# A lower bound from separate bonds, with squares for the couplings between them: one N–H σ bond and one N–N π bond of trans-diazene

trans-diazene (H₂N₂, SMILES [H]/N=N/[H], with its heavy atoms numbered from the left). Bond lengths in Å: N2–N3 1.23; N3–H4 1.04. We keep 4 electrons in 4 atom-centred combinations of RHF/6-31G* orbitals, and freeze the other 12. They are 1 = p(N2), 2 = p(N3), 3 = sp(N3→H4), 4 = s(H4). Only the Coulomb integrals (pp|qq) and the larger exchange integrals (pq|pq) are kept, and the mean field of the others is included in h.

H = Σ h_pq E_pq + ½ Σ (pq|rs) (E_pq E_rs − δ_qr E_ps), where E_pq = a†_p↑ a_q↑ + a†_p↓ a_q↓. It is defined by these rounded integrals, in units of 5 millihartree, with h_pq = h_qp and (pq|rs) = (qp|rs) = (rs|pq). Any others are zero.
h11 = −309, h22 = −407, h33 = −465, h44 = −318, h12 = −34, h34 = −84
(11|11) = 144, (11|22) = 76, (11|33) = 72, (11|44) = 53, (22|22) = 144, (22|33) = 142, (22|44) = 80, (33|33) = 190, (33|44) = 105, (44|44) = 157
(23|23) = 14

Proved bounds are rounded outwards, the gaps between them come from the printed numbers, and a number after “at most” is rounded up. Means, estimates and other approximate numbers below are rounded one at a time, so a list of them can miss its exact total in the last digit, and one that shows as zero may just be small. The bounds and gains that are used to compare choices come from unrounded coefficients, so a proof with rounded ones can differ from them. Choices that are combined are tuned again together, so their gains do not simply add.

The aim is to bound the lowest energy E of 4 electrons from below, while solving nothing larger than two orbitals. Write E12 for E_pq with p = 1 and q = 2, n1 = E11, T12 = E12 + E21, d1 = n1 (n1 − 1)/2 for double occupation, and |X|² = X†X.

An exchange integral K = (pq|pq) contributes −½ K n_p n_q − 2K S_p·S_q + K P_pq to H, where S_p is the spin in orbital p and P_pq = (E_pq² + E_qp²)/2 moves a pair. Between fragments, count its first term as part of the Coulomb repulsion.

## Choosing the fragments

Keep together pairs of orbitals that form bonds in the Hartree–Fock state, and give each fragment the number of electrons that it has there, rounded:
A: orbitals 1 and 2, joined by h12 = −34, with two electrons
B: orbitals 3 and 4, joined by h34 = −84, with two electrons
Solving each bond in the mean field of the rest gives occupations near m = (1, 1, 1.2, 0.8). The potential that these put on each orbital from the other fragments is (128.8, 226, 207, 133). Measure each fragment's excess of electrons Q, and each bond's dipole D, from them:
QA = n1 + n2 − 2, QB = n3 + n4 − 2
DA = (n1 − n2)/2, DB = (n3 − n4)/2 − 0.2

Then, with the mean field's double counting as the constant,
H = −354.8 + HA + HB + W − 28 S2·S3 + 14 P23
HA = −180.2 n1 − 181 n2 + 144 d1 + 144 d2 + 76 n1 n2 − 34 T12
HB = −258 n3 − 185 n4 + 190 d3 + 157 d4 + 105 n3 n4 − 84 T34
W = 85 QA QB + 37 QA DB − 45 QB DA − 36 DA DB

## A trial state

Each bond's lowest singlet comes from a 3 × 3 matrix. With the electrons created in the order of their orbitals, up before down, the fragments' states are close to
φA = 31|20⟩ + 50|↑↓⟩ − 50|↓↑⟩ + 31|02⟩, with ⟨HA⟩ ≈ −327.23 and ⟨DA²⟩ ≈ 0.28
φB = 50|20⟩ + 46|↑↓⟩ − 46|↓↑⟩ + 29|02⟩, with ⟨HB⟩ ≈ −481.39 and ⟨DB²⟩ ≈ 0.39
From the unrounded means, their product Φ has an energy of about −1163.42. Mixing in a little of what the couplings do to it, in amounts that are tuned numerically with the whole of H, gives
ψ = (1 + 0.1 DA DB) Φ
and summing exactly over its determinants shows that E ≤ −1163.85.

## A first bound

Each P_pq − 2 S_p·S_q is at least −1, as its two parts act on different occupations, so the exchange contributes at least −14. W has only cross terms, and since 2xy ≥ −x² − y², it becomes a sum of squares once enough of each Q² and D² is added. What is added is subtracted from that fragment's Hamiltonian. The amounts are tuned numerically. A Q² costs nothing so long as the fragment still prefers its own number of electrons, but a D² costs its mean value, so the tuning keeps those small.

Completing squares exactly, with the last Q eliminated, confirms that
W + 66.5 QA² + 106.3 QB² + 30.3 DA² + 25.1 DB² ≥ 0.
Subtract from each fragment's Hamiltonian all the terms that were added for it to complete squares, and also μQ, with μ = −31, which changes nothing as the Q add up to zero. Its lowest levels with each number of electrons, rounded down, are then these.

| fragment | 0 | 1 | 2 | 3 | 4 |
| --- | --- | --- | --- | --- | --- |
| A | −328.00 | −319.68 | −336.92 | −322.88 | −334.40 |
| B | −488.21 | −455.79 | −491.59 | −448.91 | −483.21 |

Adding the lowest of each gives E ≥ −354.8 − 14 − 336.92 − 491.59 = −1197.31.

The lower bound is at most 33.46 below the upper bound. Evaluating each nonnegative part in ψ shows where that slack lies.

| part | slack |
| --- | --- |
| the bound on the exchange | 14.00 |
| the quadratic form | 17.54 |
| fragment A, above its lowest level | 1.38 |
| fragment B, above its lowest level | 0.53 |
| rounding of the total and of the rows above | 0.01 |

## What to improve

The couplings lower the energy from Φ to ψ by only about 0.43, as they act at second order, while this bound pays for them at first order. The cure is to use squares whose large part gives zero on Φ.

With the best coefficients, better squares would gain this much (computed, not proved).

| better squares for | gain |
| --- | --- |
| the exchange | 10.25 |
| the dipoles | 18.62 |

Treat the exchange and the dipoles. Together they could gain about 31.08.

Besides rounding, two things can make a proof fall short: its tuning leaves safety margins, and it doesn't split a coupling between two fragments if either unrounded part would be under a fifth of it.

## Squares for the exchange

The spin S_p of one orbital in a bond turns the bond's singlet into its triplet. So does the anti-Hermitian spin current S_pq − S_qp, where S_pq = ½ a_p† σ a_q with σ the Pauli matrices. A combination Y of the two annihilates the singlet if, apart from its sign, the current's coefficient is the covalent amplitude divided by the sum of the ionic ones. Rounding that gives
Y3 = S3 − 0.58(S34 − S43)

For a spin S_r in another fragment, summing over components, |α Y_p + ½ τ S_r|²/α = τ S_p·S_r + α |Y_p|² + (τ²/4α) S_r², and α can grow until an excited level of p's fragment comes down to its ground state. With tuned values, and rounding up,
−28 S2·S3 + 111|Y3|² + 1.77 S2² ≥ 0

Removing a pair from orbital p, with b_p = a_p↓ a_p↑, either starts from Q > 0 in its fragment or ends at Q < −1. With brackets for the projectors on these, and e_p = 1 − n_p + d_p for an empty orbital, the squares |α b_p [Q > 0] + τ b_q|²/α + |α′ b_p† [Q < −1] + τ b_q†|²/α′ give, after rounding up,
14 P23 + 105 d3 [QB > 0] + 1.87 d2 + 169 e3 [QB < −1] + 1.16 e2 ≥ 0

## Squares for the dispersion

Give half of each product of two dipoles to each of its bonds. The terms of W with a dipole are then Σ D V, where the fields are
VA = −45 QB − 18 DB
VB = 37 QA − 18 DA
D doesn't vanish on a bond's state φ, but the anti-Hermitian current E_pq − E_qp excites φ in nearly the same way. So R = D + y (E_pq − E_qp) nearly annihilates it, when y minimizes the length of Rφ:
RA = DA − 0.31(E12 − E21), with ⟨|RA|²⟩ ≈ 0.000 in φA
RB = DB − 0.41(E34 − E43), with ⟨|RB|²⟩ ≈ 0.002 in φB
The current drops out of the cross term of the square w |R + V/2w|² = w |R|² + D V + V²/4w, because it commutes with V. That replaces D V by −V²/4w, a polarization energy, and subtracts w |R|² from the bond's Hamiltonian. So w can grow until that brings one of the bond's other levels down to φ. Tuning all the coefficients together gives w = 72.1 for A and w = 69.2 for B. What is left of W is its terms with two Q, which we call W′.

## The improved bound

Completing squares exactly, with the last Q eliminated, confirms that
W′ − VA²/288.4 − VB²/276.8 + 64.9 QA² + 60.4 QB² + 1.7 DA² + 1.7 DB² ≥ 0.
Subtract from each fragment's Hamiltonian all the terms that were added for it to complete squares, and also μQ, with μ = −33, which changes nothing as the Q add up to zero. Its lowest levels with each number of electrons, rounded down, are then these.

| fragment | 0 | 1 | 2 | 3 | 4 |
| --- | --- | --- | --- | --- | --- |
| A | −326.76 | −316.79 | −329.13 | −316.35 | −325.87 |
| B | −479.44 | −481.09 | −482.30 | −480.97 | −402.44 |

Adding the lowest of each gives E ≥ −354.8 − 329.13 − 482.3 = −1166.23.

The lower bound is at most 2.38 below the upper bound. Evaluating each nonnegative part in ψ shows where that slack lies.

| part | slack |
| --- | --- |
| the squares for S2·S3 | 0.97 |
| the squares for P23 | 0.42 |
| the square with RA | 0.16 |
| the square with RB | 0.19 |
| the quadratic form | 0.37 |
| fragment A, above its lowest level | 0.06 |
| fragment B, above its lowest level | 0.20 |
| rounding of the total and of the rows above | 0.01 |

## Result

So −1166.23 ≤ E ≤ −1163.85 is proved for this Hamiltonian. The window is 2.38 wide (about 12 millihartree). Diagonalizing in floating point gives E ≈ −1164.21, which isn't part of the proof.

# The same method for one N–H σ bond and one N–N π bond of trans-diazene with its N3–H4 bond stretched to 1.20 Å

trans-diazene (H₂N₂, SMILES [H]/N=N/[H], with its heavy atoms numbered from the left), with its N3–H4 bond stretched from 1.04 to 1.20 Å. Bond lengths in Å: N2–N3 1.23. We keep 4 electrons in 4 atom-centred combinations of RHF/6-31G* orbitals, and freeze the other 12. They are 1 = p(N2), 2 = p(N3), 3 = sp(N3→H4), 4 = s(H4). Only the Coulomb integrals (pp|qq) and the larger exchange integrals (pq|pq) are kept, and the mean field of the others is included in h.

H = Σ h_pq E_pq + ½ Σ (pq|rs) (E_pq E_rs − δ_qr E_ps), where E_pq = a†_p↑ a_q↑ + a†_p↓ a_q↓. It is defined by these rounded integrals, in units of 5 millihartree, with h_pq = h_qp and (pq|rs) = (qp|rs) = (rs|pq). Any others are zero.
h11 = −308, h22 = −398, h33 = −440, h44 = −307, h12 = −34, h34 = −64
(11|11) = 144, (11|22) = 76, (11|33) = 73, (11|44) = 50, (22|22) = 144, (22|33) = 139, (22|44) = 74, (33|33) = 179, (33|44) = 94, (44|44) = 151
(23|23) = 12

The aim is to bound the lowest energy E of 4 electrons from below, while solving nothing larger than two orbitals.

## Choosing the fragments

Keep together pairs of orbitals that form bonds in the Hartree–Fock state, and give each fragment the number of electrons that it has there, rounded:
A: orbitals 1 and 2, joined by h12 = −34, with two electrons
B: orbitals 3 and 4, joined by h34 = −64, with two electrons
Solving each bond in the mean field of the rest gives occupations near m = (1, 1, 1.2, 0.8). The potential that these put on each orbital from the other fragments is (127.6, 218.8, 206, 124). Measure each fragment's excess of electrons Q, and each bond's dipole D, from them:
QA = n1 + n2 − 2, QB = n3 + n4 − 2
DA = (n1 − n2)/2, DB = (n3 − n4)/2 − 0.2

Then, with the mean field's double counting as the constant,
H = −346.4 + HA + HB + W − 24 S2·S3 + 12 P23
HA = −180.4 n1 − 179.2 n2 + 144 d1 + 144 d2 + 76 n1 n2 − 34 T12
HB = −234 n3 − 183 n4 + 179 d3 + 151 d4 + 94 n3 n4 − 64 T34
W = 82.5 QA QB + 41 QA DB − 42 QB DA − 36 DA DB

## A trial state

Each bond's lowest singlet comes from a 3 × 3 matrix. With the electrons created in the order of their orbitals, up before down, the fragments' states are close to
φA = 31|20⟩ + 50|↑↓⟩ − 50|↓↑⟩ + 31|02⟩, with ⟨HA⟩ ≈ −325.63 and ⟨DA²⟩ ≈ 0.28
φB = 48|20⟩ + 50|↑↓⟩ − 50|↓↑⟩ + 31|02⟩, with ⟨HB⟩ ≈ −423.31 and ⟨DB²⟩ ≈ 0.37
From the unrounded means, their product Φ has an energy of about −1095.34. Mixing in a little of what the couplings do to it, in amounts that are tuned numerically with the whole of H, gives
ψ = (1 + 0.11 DA DB) Φ
and summing exactly over its determinants shows that E ≤ −1095.80.

## A first bound

Each P_pq − 2 S_p·S_q is at least −1, as its two parts act on different occupations, so the exchange contributes at least −12.

Completing squares exactly, with the last Q eliminated, confirms that
W + 67.2 QA² + 91.5 QB² + 31 DA² + 27.8 DB² ≥ 0.
Subtract from each fragment's Hamiltonian all the terms that were added for it to complete squares, and also μQ, with μ = −32, which changes nothing as the Q add up to zero. Its lowest levels with each number of electrons, rounded down, are then these.

| fragment | 0 | 1 | 2 | 3 | 4 |
| --- | --- | --- | --- | --- | --- |
| A | −332.80 | −320.76 | −335.58 | −320.36 | −332.00 |
| B | −431.12 | −407.10 | −434.17 | −404.34 | −431.12 |

Adding the lowest of each gives E ≥ −346.4 − 12 − 335.58 − 434.17 = −1128.15.

The lower bound is at most 32.35 below the upper bound.

| part | slack |
| --- | --- |
| the bound on the exchange | 12.00 |
| the quadratic form | 18.13 |
| fragment A, above its lowest level | 1.46 |
| fragment B, above its lowest level | 0.76 |

## What to improve

The couplings lower the energy from Φ to ψ by only about 0.46, as they act at second order, while this bound pays for them at first order.

With the best coefficients, better squares would gain this much (computed, not proved).

| better squares for | gain |
| --- | --- |
| the exchange | 7.95 |
| the dipoles | 19.33 |

Treat the exchange and the dipoles. Together they could gain about 29.74.

## Squares for the exchange

The spin S_p of one orbital in a bond turns the bond's singlet into its triplet. So does the anti-Hermitian spin current S_pq − S_qp, where S_pq = ½ a_p† σ a_q with σ the Pauli matrices. A combination Y of the two annihilates the singlet if, apart from its sign, the current's coefficient is the covalent amplitude divided by the sum of the ionic ones. Rounding that gives
Y3 = S3 − 0.63(S34 − S43)

With tuned values, and rounding up,
−24 S2·S3 + 76|Y3|² + 1.9 S2² ≥ 0

Removing a pair from orbital p, with b_p = a_p↓ a_p↑, either starts from Q > 0 in its fragment or ends at Q < −1. With brackets for the projectors on these, and e_p = 1 − n_p + d_p for an empty orbital, the squares |α b_p [Q > 0] + τ b_q|²/α + |α′ b_p† [Q < −1] + τ b_q†|²/α′ give
3 P23 + 23 d2 [QA > 0] + 0.4 d3 + 33 e2 [QA < −1] + 0.28 e3 ≥ 0
9 P23 + 62 d3 [QB > 0] + 1.31 d2 + 97 e3 [QB < −1] + 0.84 e2 ≥ 0

## Squares for the dispersion

The terms of W with a dipole are then Σ D V, where the fields are
VA = −42 QB − 18 DB
VB = 41 QA − 18 DA
D doesn't vanish on a bond's state φ, but the anti-Hermitian current E_pq − E_qp excites φ in nearly the same way. So R = D + y (E_pq − E_qp) nearly annihilates it, when y minimizes the length of Rφ:
RA = DA − 0.31(E12 − E21), with ⟨|RA|²⟩ ≈ 0.000 in φA
RB = DB − 0.38(E34 − E43), with ⟨|RB|²⟩ ≈ 0.003 in φB
Tuning all the coefficients together gives w = 72.8 for A and w = 58.1 for B.

## The improved bound

Completing squares exactly, with the last Q eliminated, confirms that
W′ − VA²/291.2 − VB²/232.4 + 57.8 QA² + 65.5 QB² + 2.1 DA² + 1.7 DB² ≥ 0.
Subtract from each fragment's Hamiltonian all the terms that were added for it to complete squares, and also μQ, with μ = −30, which changes nothing as the Q add up to zero. Its lowest levels with each number of electrons, rounded down, are then these.

| fragment | 0 | 1 | 2 | 3 | 4 |
| --- | --- | --- | --- | --- | --- |
| A | −325.04 | −305.89 | −327.58 | −325.55 | −322.71 |
| B | −421.68 | −423.33 | −424.40 | −422.48 | −394.80 |

Adding the lowest of each gives E ≥ −346.4 − 327.58 − 424.4 = −1098.38.

The lower bound is at most 2.58 below the upper bound.

| part | slack |
| --- | --- |
| the squares for S2·S3 | 1.03 |
| the squares for P23 | 0.44 |
| the square with RA | 0.13 |
| the square with RB | 0.28 |
| the quadratic form | 0.41 |
| fragment A, above its lowest level | 0.06 |
| fragment B, above its lowest level | 0.22 |
| rounding of the total and of the rows above | 0.01 |

## Result

So −1098.38 ≤ E ≤ −1095.80 is proved for this Hamiltonian. The window is 2.58 wide (about 13 millihartree). Diagonalizing in floating point gives E ≈ −1096.16, which isn't part of the proof.

# The same method for one N–H σ bond and one N–N π bond of trans-diazene with its N3–H4 bond stretched to 2.10 Å

trans-diazene (H₂N₂, SMILES [H]/N=N/[H], with its heavy atoms numbered from the left), with its N3–H4 bond stretched from 1.04 to 2.10 Å. Bond lengths in Å: N2–N3 1.23. We keep 4 electrons in 4 atom-centred combinations of RHF/6-31G* orbitals, and freeze the other 12. They are 1 = pz(N2), 2 = pz(N3), 3 = p(N3→H4), 4 = s(H4). Only the Coulomb integrals (pp|qq) and the larger exchange integrals (pq|pq) are kept, and the mean field of the others is included in h.

H = Σ h_pq E_pq + ½ Σ (pq|rs) (E_pq E_rs − δ_qr E_ps), where E_pq = a†_p↑ a_q↑ + a†_p↓ a_q↓. It is defined by these rounded integrals, in units of 5 millihartree, with h_pq = h_qp and (pq|rs) = (qp|rs) = (rs|pq). Any others are zero.
h11 = −307, h22 = −359, h33 = −352, h44 = −241, h12 = −33, h34 = −19
(11|11) = 145, (11|22) = 76, (11|33) = 74, (11|44) = 42, (22|22) = 146, (22|33) = 127, (22|44) = 50, (33|33) = 138, (33|44) = 56, (44|44) = 120
(23|23) = 7

The aim is to bound the lowest energy E of 4 electrons from below, while solving nothing larger than two orbitals.

## Choosing the fragments

Keep together pairs of orbitals that form bonds in the Hartree–Fock state, and give each fragment the number of electrons that it has there, rounded:
A: orbitals 1 and 2, joined by h12 = −33, with two electrons
B: orbitals 3 and 4, joined by h34 = −19, with two electrons
Solving each bond in the mean field of the rest gives occupations near m = (1, 1, 1, 1). The potential that these put on each orbital from the other fragments is (116, 173.5, 197.5, 92). Measure each fragment's excess of electrons Q, and each bond's dipole D, from them:
QA = n1 + n2 − 2, QB = n3 + n4 − 2
DA = (n1 − n2)/2, DB = (n3 − n4)/2

Then, with the mean field's double counting as the constant,
H = −289.5 + HA + HB + W − 14 S2·S3 + 7 P23
HA = −191 n1 − 185.5 n2 + 145 d1 + 146 d2 + 76 n1 n2 − 33 T12
HB = −154.5 n3 − 149 n4 + 138 d3 + 120 d4 + 56 n3 n4 − 19 T34
W = 72.375 QA QB + 52.75 QA DB − 28.75 QB DA − 41.5 DA DB

## A trial state

Each bond's lowest singlet comes from a 3 × 3 matrix. With the electrons created in the order of their orbitals, up before down, the fragments' states are close to
φA = 32|20⟩ + 50|↑↓⟩ − 50|↓↑⟩ + 29|02⟩, with ⟨HA⟩ ≈ −340.42 and ⟨DA²⟩ ≈ 0.27
φB = 21|20⟩ + 50|↑↓⟩ − 50|↓↑⟩ + 22|02⟩, with ⟨HB⟩ ≈ −263.71 and ⟨DB²⟩ ≈ 0.16
From the unrounded means, their product Φ has an energy of about −893.62. Mixing in a little of what the couplings do to it, in amounts that are tuned numerically with the whole of H, gives
ψ = (1 + 0.14 DA DB) Φ
and summing exactly over its determinants shows that E ≤ −893.94.

## A first bound

Each P_pq − 2 S_p·S_q is at least −1, as its two parts act on different occupations, so the exchange contributes at least −7.

Completing squares exactly, with the last Q eliminated, confirms that
W + 65.2 QA² + 50.3 QB² + 33.2 DA² + 47.1 DB² ≥ 0.
Subtract from each fragment's Hamiltonian all the terms that were added for it to complete squares, and also μQ, with μ = −35, which changes nothing as the Q add up to zero. Its lowest levels with each number of electrons, rounded down, are then these.

| fragment | 0 | 1 | 2 | 3 | 4 |
| --- | --- | --- | --- | --- | --- |
| A | −330.80 | −329.87 | −350.96 | −338.91 | −348.80 |
| B | −271.20 | −268.03 | −274.78 | −261.33 | −256.20 |

Adding the lowest of each gives E ≥ −289.5 − 7 − 350.96 − 274.78 = −922.24.

The lower bound is at most 28.30 below the upper bound.

| part | slack |
| --- | --- |
| the bound on the exchange | 7.00 |
| the quadratic form | 15.94 |
| fragment A, above its lowest level | 1.59 |
| fragment B, above its lowest level | 3.76 |
| rounding of the total and of the rows above | 0.01 |

## What to improve

The couplings lower the energy from Φ to ψ by only about 0.32, as they act at second order, while this bound pays for them at first order.

With the best coefficients, better squares would gain this much (computed, not proved).

| better squares for | gain |
| --- | --- |
| the exchange | 3.27 |
| the dipoles | 19.42 |

Treat the exchange and the dipoles. Together they could gain about 24.54.

## Squares for the exchange

The spin S_p of one orbital in a bond turns the bond's singlet into its triplet. So does the anti-Hermitian spin current S_pq − S_qp, where S_pq = ½ a_p† σ a_q with σ the Pauli matrices. A combination Y of the two annihilates the singlet if, apart from its sign, the current's coefficient is the covalent amplitude divided by the sum of the ionic ones. Rounding that gives
Y2 = S2 + 0.82(S12 − S21)

With tuned values, and rounding up,
−14 S2·S3 + 23|Y2|² + 2.14 S3² ≥ 0

Removing a pair from orbital p, with b_p = a_p↓ a_p↑, either starts from Q > 0 in its fragment or ends at Q < −1. With brackets for the projectors on these, and e_p = 1 − n_p + d_p for an empty orbital, the squares |α b_p [Q > 0] + τ b_q|²/α + |α′ b_p† [Q < −1] + τ b_q†|²/α′ give
7 P23 + 17 d2 [QA > 0] + 2.89 d3 + 45 e2 [QA < −1] + 1.09 e3 ≥ 0

## Squares for the dispersion

The terms of W with a dipole are then Σ D V, where the fields are
VA = −28.75 QB − 20.75 DB
VB = 52.75 QA − 20.75 DA
D doesn't vanish on a bond's state φ, but the anti-Hermitian current E_pq − E_qp excites φ in nearly the same way. So R = D + y (E_pq − E_qp) nearly annihilates it, when y minimizes the length of Rφ:
RA = DA − 0.3(E12 − E21), with ⟨|RA|²⟩ ≈ 0.001 in φA
RB = DB − 0.21(E34 − E43), with ⟨|RB|²⟩ ≈ 0.000 in φB
Tuning all the coefficients together gives w = 48.5 for A and w = 65 for B.

## The improved bound

Completing squares exactly, with the last Q eliminated, confirms that
W′ − VA²/194 − VB²/260 + 56.1 QA² + 48.4 QB² + 3.4 DA² + 3.8 DB² ≥ 0.
Subtract from each fragment's Hamiltonian all the terms that were added for it to complete squares, and also μQ, with μ = −34, which changes nothing as the Q add up to zero. Its lowest levels with each number of electrons, rounded down, are then these.

| fragment | 0 | 1 | 2 | 3 | 4 |
| --- | --- | --- | --- | --- | --- |
| A | −337.40 | −323.20 | −341.67 | −340.89 | −331.40 |
| B | −262.69 | −261.71 | −266.24 | −258.72 | −253.49 |

Adding the lowest of each gives E ≥ −289.5 − 341.67 − 266.24 = −897.41.

The lower bound is at most 3.47 below the upper bound.

| part | slack |
| --- | --- |
| the squares for S2·S3 | 1.35 |
| the squares for P23 | 0.31 |
| the square with RA | 0.21 |
| the square with RB | 0.28 |
| the quadratic form | 0.72 |
| fragment A, above its lowest level | 0.31 |
| fragment B, above its lowest level | 0.28 |
| rounding of the total and of the rows above | 0.01 |

## Result

So −897.41 ≤ E ≤ −893.94 is proved for this Hamiltonian. The window is 3.47 wide (about 17 millihartree). Diagonalizing in floating point gives E ≈ −894.36, which isn't part of the proof.